Sums of squares for a spin-½ chain with XIX, YYZ, ZYY, XZ and ZX terms

Each site n ∈ ℤ has a spin ½, with Pauli matrices Xₙ, Yₙ, Zₙ, and

H = Σₙ [−XₙXₙ₊₂ − YₙYₙ₊₁Zₙ₊₂ − ZₙYₙ₊₁Yₙ₊₂ + 0.25 (XₙZₙ₊₁ + ZₙXₙ₊₁)].

Bound the ground-state energy per site, e, by writing H as a constant plus squares.

Bounds are rounded outwards (lower ones down, upper ones up). Gaps come from the printed numbers.

Term by term, e ≥ −3.5. Anticommuting terms do better, with a term shared among its translates where that helps: (0.125X₁Z₂ + 0.125X₂Z₃)² = 0.03125, (−0.5Z₁Y₂Y₃ + 0.25Z₁X₂ − 0.5Z₂Y₃Y₄)² = 0.5625 and (−X₁X₃ − 0.5Y₂Y₃Z₄ − 0.5Y₃Y₄Z₅)² = 1.5, so e ≥ −√0.03125 − 0.75 − √1.5 ≥ −2.152.

A square A†A has a nonnegative mean, and a Pauli string's lies in [−1, 1]. Write ≃ for equality once summed over translates.
A = 2 + Z₃X₄ − X₂X₄ − Z₁Y₂Y₃ − Z₃Y₄Y₅ has A†A = 8 − 2X₂Z₃ + 4Z₃X₄ − 4X₂X₄ − 4Z₁Y₂Y₃ − 4Z₃Y₄Y₅ ≃ 8 − 2X₁Z₂ + 4Z₁X₂ − 4X₁X₃ − 8Z₁Y₂Y₃.
B = 2 + X₃Z₄ − X₃X₅ − Y₁Y₂Z₃ − Y₂Y₃Z₄ has B†B = 8 + 4X₃Z₄ − 2Z₄X₅ − 4X₃X₅ − 4Y₁Y₂Z₃ − 4Y₂Y₃Z₄ ≃ 8 + 4X₁Z₂ − 2Z₁X₂ − 4X₁X₃ − 8Y₁Y₂Z₃.
The summand of H is then ≃ 0.125 A†A + 0.125 B†B − 2, so e ≥ −2.

A better choice:
C = 12 + 5X₃Z₄ − 6X₂X₄ − 4Y₁Y₂Z₃ − 3Z₁Y₂Y₃ − 2Y₂Y₃Z₄ − 2Z₃Y₄Y₅ has C†C = 238 + 120X₃Z₄ + 24X₁X₃ − 144X₂X₄ + 12Z₁Z₄ − 96Y₁Y₂Z₃ − 72Z₁Y₂Y₃ − 48Y₂Y₃Z₄ + 24Z₂Y₃Y₄ + 20Y₃X₄Y₅ − 48Z₃Y₄Y₅ + 8Y₂X₃X₄Y₅ + 16Y₁Y₂Y₄Y₅ ≃ 238 + 120X₁Z₂ − 120X₁X₃ + 12Z₁Z₄ + 20Y₁X₂Y₃ − 144Y₁Y₂Z₃ − 96Z₁Y₂Y₃ + 8Y₁X₂X₃Y₄ + 16Y₁Y₂Y₄Y₅.
D = 12 + 5Z₃X₄ − 5X₂X₄ − 2X₃X₅ − 7Z₁Y₂Y₃ + 2Y₂Y₃Z₄ − 6Z₃Y₄Y₅ has D†D = 287 − 50X₂Z₃ + 120Z₃X₄ − 120X₂X₄ − 48X₃X₅ − 28Z₁Z₄ − 168Z₁Y₂Y₃ − 20Y₂X₃Y₄ + 48Y₂Y₃Z₄ − 20Z₂Y₃Y₄ + 24Y₃Y₄Z₅ − 144Z₃Y₄Y₅ + 20X₂X₃X₄X₅ − 24Y₂X₃X₄Y₅ ≃ 287 − 50X₁Z₂ + 120Z₁X₂ − 168X₁X₃ − 28Z₁Z₄ − 20Y₁X₂Y₃ + 72Y₁Y₂Z₃ − 332Z₁Y₂Y₃ + 20X₁X₂X₃X₄ − 24Y₁X₂X₃Y₄.
E = 9 − 5X₃X₅ − 5Y₁Y₂Z₃ − 4Y₂Y₃Z₄ − Z₂Y₃Y₄ − 3Y₃Y₄Z₅ + 2Z₃Y₄Y₅ has E†E = 161 + 8X₂X₄ − 102X₃X₅ + 6Z₂Z₅ − 90Y₁Y₂Z₃ − 72Y₂Y₃Z₄ − 18Z₂Y₃Y₄ − 74Y₃Y₄Z₅ + 66Z₃Y₄Y₅ + 10Y₁X₂X₃Y₄ − 16Y₂X₃X₄Y₅ − 20Y₁Y₂Y₄Y₅ ≃ 161 − 94X₁X₃ + 6Z₁Z₄ − 236Y₁Y₂Z₃ + 48Z₁Y₂Y₃ − 6Y₁X₂X₃Y₄ − 20Y₁Y₂Y₄Y₅.
F = 10 + 2X₂X₄ − 8X₃X₅ − 4Y₁Y₂Z₃ − 2Z₁Y₂Y₃ − 3Y₂Y₃Z₄ − 4Z₂Y₃Y₄ has F†F = 213 + 16X₁X₃ + 64X₂X₄ − 160X₃X₅ + 12Z₁Z₄ − 80Y₁Y₂Z₃ − 40Z₁Y₂Y₃ − 76Y₂Y₃Z₄ − 92Z₂Y₃Y₄ + 32Y₁X₂X₃Y₄ − 32X₂X₃X₄X₅ ≃ 213 − 80X₁X₃ + 12Z₁Z₄ − 156Y₁Y₂Z₃ − 132Z₁Y₂Y₃ − 32X₁X₂X₃X₄ + 32Y₁X₂X₃Y₄.
The summand of H is then ≃ 0.00292 C†C + 0.00202 D†D + 0.00228 E†E + 0.0012 F†F − 1.89738 + 0.0006 X₁Z₂ + 0.0076 Z₁X₂ + 0.00008 X₁X₃ − 0.00656 Z₁Z₄ − 0.018 Y₁X₂Y₃ + 0.00032 Y₁Y₂Z₃ − 0.00008 Z₁Y₂Y₃ − 0.002 X₁X₂X₃X₄ + 0.0004 Y₁X₂X₃Y₄ − 0.00112 Y₁Y₂Y₄Y₅, so e ≥ −1.93414, after subtracting the sizes of the leftover strings.

Matrix-product states of bond dimension χ give e ≤ −1.442 (χ = 2), −1.553 (χ = 4), −1.571 (χ = 8) and −1.573 (χ = 16 to 32). From its unrounded means, the best has ⟨C†C⟩ = 32.5, ⟨D†D⟩ = 51, ⟨E†E⟩ = 33.4 and ⟨F†F⟩ = 51. With their weights these contribute 0.095 + 0.103 + 0.076 + 0.061 = 0.335 to its excess of about 0.361 over −1.93414, and the leftover strings the rest. The best product state found has −1.059, which puts the correlation energy at about 0.514. Gaps to −1.573 below are fractions of that.

A semidefinite program finds the best squares built from all strings, of limited length, in a window of sites, with leftover terms of H bounded by their size:

most factors | most sites spanned | window | strings | e ≥ | gap | time
1 | 1 | 4 | 13 | −3.5 | 375% | 0.02 s
1 | 1 | 12 | 37 | −3.5 | 375% | 0.04 s
2 | 2 | 4 | 40 | −2.174 | 117% | 0.04 s
2 | 2 | 10 | 112 | −1.961 | 75% | 0.4 s
2 | 3 | 6 | 100 | −1.813 | 47% | 0.3 s
3 | 3 | 4 | 112 | −2.042 | 91% | 0.2 s
3 | 3 | 6 | 208 | −1.757 | 36% | 2 s
2 | 3 | 10 | 184 | −1.794 | 43% | 3 s

So −1.757 ≤ e ≤ −1.573. The lower bound comes from the row (3, 3, 6), by a separate certificate that is not printed. The row (2, 3, 6) falls from −1.813 to −2.053 when the squares may not use Yₙ anywhere, −1.871 without ZₙYₙ₊₁, −1.871 without YₙZₙ₊₁, −1.867 without ZₙYₙ₊₂, −1.867 without YₙZₙ₊₂, −1.831 without XₙZₙ₊₂, −1.831 without ZₙXₙ₊₂ and −1.821 without XₙZₙ₊₁. Other strings, which it uses no more than these, were not tested.

uncertified mean | best row's optimum | trial state
XₙXₙ₊₂ | 0.616 | 0.456
YₙYₙ₊₁Zₙ₊₂ | 0.489 | 0.437
ZₙYₙ₊₁Yₙ₊₂ | 0.489 | 0.437
XₙZₙ₊₁ | −0.325 | −0.490
ZₙXₙ₊₁ | −0.325 | −0.490
ZₙZₙ₊₃ | 0.177 | 0.184
YₙXₙ₊₁Yₙ₊₂ | 0.279 | 0.353
XₙXₙ₊₁Xₙ₊₂Xₙ₊₃ | 0.535 | 0.207
YₙXₙ₊₁Xₙ₊₂Yₙ₊₃ | 0.150 | 0.140